Electrons at fillings 2/9, 4/11 and 5/7 of the lowest Landau level, near a stronger dielectric

Spin-polarized electrons on the infinite plane are confined to the lowest Landau level, with ν particles per flux quantum. Lengths are in magnetic lengths ℓ, and energies in e²/ℓ. A half-space with 3 times the host's permittivity begins at distance 0.5, which gives each unit charge an image −0.5. The pair potential is v(r) = 1/r − 0.5/√(r² + 1), with transform v̂(k) = 2π(1 − 0.5 exp(−k))/k. We bound ε, the least interaction energy per particle less the uniform mean field, in this projected model.

Bounds are rounded outwards: lower ones and their terms down, and upper ones (the trial states' energies) up. Gaps and percentages come from the printed numbers.

The guiding centres Rⱼ have a structure factor s = ⟨|Σⱼ exp(ik·Rⱼ)|²⟩/N ≥ 0, averaged over angles and without the mean density's peak. Write x = k² and [f] = ∫s f exp(−x/2) dx. A particle has on average aₘ = 2ν − 2(−1)ᵐ + [Lₘ] ≥ 0 partners of relative angular momentum m, with Laguerre's Lₘ(x). The statistics make aₘ = 0 for even m. Pairs of holes can't be negative in number either, so aₘ ≥ 8 − 4/ν for odd m. With U = v̂/(4π), ε = ε₀ + [U]/2, where ε₀ = −½∫U exp(−x/2) dx = −0.46274, rounded down. Since s ≥ 0, any W ≤ U has [W] ≤ [U]. A certificate is a W whose moment the constraints bound from below. Interval arithmetic proves each inequality for all x > 0.

Those are the pair constraints. For three-fermion operators O, ⟨O†O + OO†⟩ ≥ 0 gives matrix conditions on the same unknowns. T2 is for a pair with odd m and a hole with angular momentum j about it, up to some m + j. Its diagonal is aₘ/4 + [ψ] ≥ 1, where ψ = 2(i!/(i + l)!) xˡ Lᵢ⁽ˡ⁾(x)² exp(−x/2), i = min(m, j) and l = |m − j|. T1 is for three particles, up to some total angular momentum, and starts with 3a₁ + a₃ ≥ 16 − 16/(3ν).

ν = 2/9.
W = 0.401L₀ + 0.071L₁ + 0.019L₂ + 0.005L₃ = 0.496 − 0.124x + 0.034x²/2 − 0.005x³/6 ≤ U

x | 0.5 | 1 | 1.9 | 4 | 7.7 | 10 | 15
U | 0.5328 | 0.4080 | 0.3170 | 0.2331 | 0.1746 | 0.1548 | 0.1278
W | 0.4381 | 0.3882 | 0.3161 | 0.2187 | 0.1687 | 0.1227 | −0.3515

So [W] = 0.688 − 0.992ν + 0.071a₁ + 0.005a₃, and ε ≥ −0.46274 + 0.23377 = −0.22897.

ν = 4/11. Use T2 for m = 1 and j = 2, with ψ = x(2 − x)² exp(−x/2). The optimum with pair constraints alone violates it, with a₁/4 + [ψ] = 0.971.
W = 0.3778L₀ + 0.057725L₁ + 0.0106L₂ + 0.0014L₃ + 0.0061ψ = 0.447525 − 0.083125x + 0.0148x²/2 − 0.0014x³/6 + 0.0061ψ ≤ U

x | 0.5 | 1 | 2.6 | 4 | 6.8 | 10.3 | 15
U | 0.5328 | 0.4080 | 0.2792 | 0.2331 | 0.1847 | 0.1526 | 0.1278
W | 0.4131 | 0.3753 | 0.2789 | 0.2317 | 0.1830 | 0.1465 | 0.0867

So [W] ≥ 0.34104 + 0.052a₁ + 0.0061(a₁/4 + [ψ] − 1) + 0.0014(3a₁ + a₃ − 4/3), and ε ≥ −0.46274 + 0.17052 = −0.29222.

ν = 5/7.
W = 0.3999L₀ + 0.0686L₁ + 0.0197L₂ + 0.006L₃ + 0.0014L₄ + 0.0003L₅ = 0.4959 − 0.1331x + 0.0491x²/2 − 0.0146x³/6 + 0.0029x⁴/24 − 0.0003x⁵/120 ≤ U

x | 0.5 | 1 | 2.2 | 4 | 7.8 | 10 | 15 | 20.1
U | 0.5328 | 0.4080 | 0.2989 | 0.2331 | 0.1735 | 0.1548 | 0.1278 | 0.1109
W | 0.4352 | 0.3850 | 0.2987 | 0.2289 | 0.1717 | 0.1449 | 0.0294 | −0.5002

So [W] ≥ 0.16353 + 0.0686(a₁ − 12/5) + 0.006(a₃ − 12/5) + 0.0003(a₅ − 12/5), and ε ≥ −0.46274 + 0.08176 = −0.38098.

Upper bounds come from Hartree–Fock states. Uniform occupation gives νε₀, and each density wave adds its direct energy less its exchange.

State | ν = 2/9 | ν = 4/11 | ν = 5/7
uniform occupation | −0.1028 | −0.1682 | −0.3305
stripes | −0.1925 (period 4.8) | −0.2526 (period 4.2) | −0.3662 (period 4.4)
triangular Wigner crystal | −0.2141 | −0.2677 | −0.3740 (of holes)
triangular crystal of 2-particle bubbles | −0.1685 | −0.2472 | −0.3606 (of holes)

Optimized lower bounds follow, first from the pair constraints up to a given m, and last with one group of them left out.

Constraints | ν = 2/9 | ν = 4/11 | ν = 5/7 | Time
s ≥ 0 alone | −0.4628 | −0.4628 | −0.4628 | –
m ≤ 1 | −0.2447 | −0.2986 | −0.3854 | 0.05 s
m ≤ 3 | −0.2278 | −0.2935 | −0.3811 | 0.06 s
m ≤ 5 | −0.2249 | −0.2928 | −0.3808 | 0.07 s
m ≤ 7 | −0.2246 | −0.2928 | −0.3807 | 0.1 s
m ≤ 11 | −0.2245 | −0.2923 | −0.3806 | 0.1 s
m ≤ 15 | −0.2244 | −0.2922 | −0.3806 | 0.1 s
m ≤ 19 | −0.2244 | −0.2922 | −0.3806 | 0.1 s
pairs and T1 to 15 | −0.2244 | −0.2916 | −0.3806 | 0.2 s
pairs and T2 to 4 | −0.2244 | −0.2920 | −0.3806 | 0.2 s
pairs and T2 to 10 | −0.2240 | −0.2884 | −0.3796 | 0.4 s
pairs and T1 to 15 and T2 to 16 | −0.2229 | −0.2877 | −0.3790 | 0.9 s
m ≤ 19 without the statistics' zeros | −0.2245 | −0.2933 | −0.3807 | –
m ≤ 19 without aₘ ≥ 0 | −0.2766 | −0.3105 | −0.3806 | –
m ≤ 19 without hole pairs | – | – | −0.3944 | –

With gaps relative to the best trial state's gain over uniform occupation:
At ν = 2/9, −0.2229 ≤ ε ≤ −0.2141 (7.9%); T1 and T2 close 15% of the gap that pairs leave.
At ν = 4/11, −0.2877 ≤ ε ≤ −0.2677 (20%); T1 and T2 close 18% of the gap that pairs leave.
At ν = 5/7, −0.3790 ≤ ε ≤ −0.3740 (11%); T1 and T2 close 24% of the gap that pairs leave.

The first amplitudes at the relaxations' optima are uncertified, and 0 means under 0.0005.

m | 1 | 3 | 5 | 7
pseudopotential Vₘ | 0.250 | 0.145 | 0.112 | 0.0945
ν = 2/9: aₘ with pair constraints | 0 | 0 | 0 | 3.39
with T1 and T2 | 0 | 0 | 1.16 | 0.87
in the best trial state | 0.03 | 0.31 | 1.03 | 1.64
ν = 4/11: aₘ with pair constraints | 0 | 1.10 | 4.73 | 0.67
with T1 and T2 | 0 | 2.14 | 2.19 | 1.12
in the best trial state | 0.41 | 1.70 | 2.13 | 1.38
ν = 5/7: aₘ with pair constraints | 2.40 | 2.40 | 3.49 | 3.83
with T1 and T2 | 2.40 | 2.62 | 3.40 | 2.88
in the best trial state | 2.45 | 2.76 | 3.12 | 3.10